The ground-state spin of Fe₇ as a sulfide-bridged trigonal prism with one end capped

Sites 1, 5, 6, 7 are Fe²⁺ (s = 2); sites 2, 3, 4 are Fe³⁺ (s = 5/2). H = Σ J Sᵢ·Sⱼ over 12 bonds (model values, cm⁻¹):
J = 250 on 2–3, 2–4, 3–4
J = 200 on 1–2, 1–3, 1–4
J = 100 on 2–5, 3–6, 4–7, 5–6, 5–7, 6–7
Without diagonalizing, which total spin from 1/2 to 31/2 has the least energy E(S)? M is the total Sᶻ.

Bounds are rounded outwards (lower ones down, upper ones up) unless marked “about”. Differences and the percentage come from the printed bounds.

Lieb–Mattis fails on the loop 1–2–3–1, with its 3 antiferromagnetic bonds. A best collinear state turns 3, 4, 5 down and frustrates 1–2, 3–4, 6–7, for an energy −10387.5 + 2×2962.5 = −4462.5 and |M| = 3/2.

S(A) sums the spins on the sites A, and a ⊗ b → c gives the sizes of two spins and of their sum. In a coupled state Sᵢ acts as gᵢS(A) (projection theorem), with g = 1 at first. Joining A to B adds the energy K times the product S(A)·S(B), where K = Σ J gᵢgⱼ over the bonds between them:
  Align S(1,6) to 4: g = 1/2.
  Align S(2,7) to 9/2: g = 4/9 for s = 2 and 5/9 for s = 5/2.
  S(2,7) with S₄, 9/2 ⊗ 5/2 → 2: product (6 − 24.75 − 8.75)/2 = −13.75, K = 250×(5/9) + 100×(4/9) = 550/3, energy −15125/6; g scales by (24.75 − 13.75)/6 = 11/6 and −5/6.
  S(1,6) with S₃, 4 ⊗ 5/2 → 3/2: product (3.75 − 20 − 8.75)/2 = −12.5, K = 200×(1/2) + 100×(1/2) = 150, energy −1875; g scales by (20 − 12.5)/3.75 = 2 and −1.
  S(2,4,7) with S₅, 2 ⊗ 2 → 1: product (2 − 6 − 6)/2 = −5, K = 100×(55/54) + 100×(22/27) = 550/3, energy −2750/3; g scales by 1/2 and 1/2.
  S(1,3,6) with S(2,4,5,7), 3/2 ⊗ 1 → 1/2: product (0.75 − 3.75 − 2)/2 = −2.5, K = 200×(55/108) + 200×(−5/12) + 250×(−1)×(55/108) + 250×(−1)×(−5/12) + 100×(1/2) + 100×(11/27) = 775/9, energy −3875/18.
So min E ≤ −15125/6 − 1875 − 2750/3 − 3875/18 = −49750/9, with S = 1/2. A matrix-product state certifies E(1/2) ≤ −5886.6. Any sector with a lower bound above that is out.

Split H − 450M into solvable pieces, whose minima add up to a lower bound. M′ is a piece's own M:
  100 S₂·S₅ − 150M′ is least at 5/2 ⊗ 2 → 1/2: 100×(−7) − 150×(1/2) = −775; likewise S₃·S₆ and S₄·S₇
  25 S(2,3,4)² is least at spin 1/2: 25×0.75 = 18.75
  50 S(5,6,7)² − 300M′ is least at spin 2: 50×6 − 300×2 = −300
  100 S(1,2,3,4)² − 300M′ is least at spin 1/2: 100×0.75 − 300×(1/2) = −75
Bonds in several pieces get their full J: 200 + 50 = 250 on 2–3 (and bonds equivalent by symmetry). The pieces' fields total 300 on 1; 300 + 150 = 450 on 2…7. The field missing on single spins costs at most 150×2 = 300. Subtract the squares' s(s+1) terms, 4781.25. The sum is −3×775 + 18.75 − 300 − 75 − 300 − 4781.25 = −7762.5, so at M = S, E(S) ≥ −7762.5 + 450S. That reaches −5886.6 at S ≈ 4.17, and excludes S ≥ 9/2.

A moment bound minimizes ⟨H⟩ requiring only ⟨O†O⟩ ≥ 0 for spin polynomials O of a given degree (at degree 3, scalars and vectors on connected sites), and that S² acts as S(S+1) in the moments used. Optimality adds two facts about a sector's lowest state: ⟨[H, Sᵢ·Sⱼ×Sₖ]⟩ = 0, and ⟨[O, [H, O]]⟩ ≥ 0 for O = Σ c Sᵢ·Sⱼ. Certified bounds on E(S) (costs are for S = 1/2), with a dash where one wasn't run:
S | multiplets | degree 1 (6 moments, <0.1 s) ≥ | degree 2 (56, <0.1 s) ≥ | + optimality (56, 0.1 s) ≥ | + degree 3 (286, 0.3 s) ≥ | trial ≤
1/2 | 674 | −6797.3 | −6011.6 | −5981.8 | −5900.2 | −5886.6
3/2 | 1250 | −6759.0 | −5978.3 | −5957.2 | −5883.2 | −5866.2
5/2 | 1650 | −6606.5 | −5821.0 | – | – | –
7/2 | 1835 | −6343.0 | −5526.8 | – | – | –
The spins not listed are already excluded.

Degree 1 removes none; degree 2 removes S = 5/2 and 7/2; optimality removes none; degree 3 removes S = 3/2. E(1/2) is enclosed to 13.6 cm⁻¹ (0.23% of 5886.6). So the ground state has S = 1/2, and not the collinear 3/2. The lowest level of another spin lies between −5883.2 + 5886.6 = 3.4 and −5866.2 + 5900.2 = 34 cm⁻¹ higher. In H − hM, no higher spin crosses before h = 3.4 cm⁻¹, about 3.6 T at g = 2 (0.9337 cm⁻¹ per tesla).

Uncertified, symmetrized ⟨Sᵢ·Sⱼ⟩ at S = 1/2 in the last relaxation (trial state in brackets), for one bond of each symmetry class: −1.66 (−1.66) on 1–2, −3.27 (−3.26) on 2–3, −5.59 (−5.58) on 2–5, −2.56 (−2.56) on 5–6.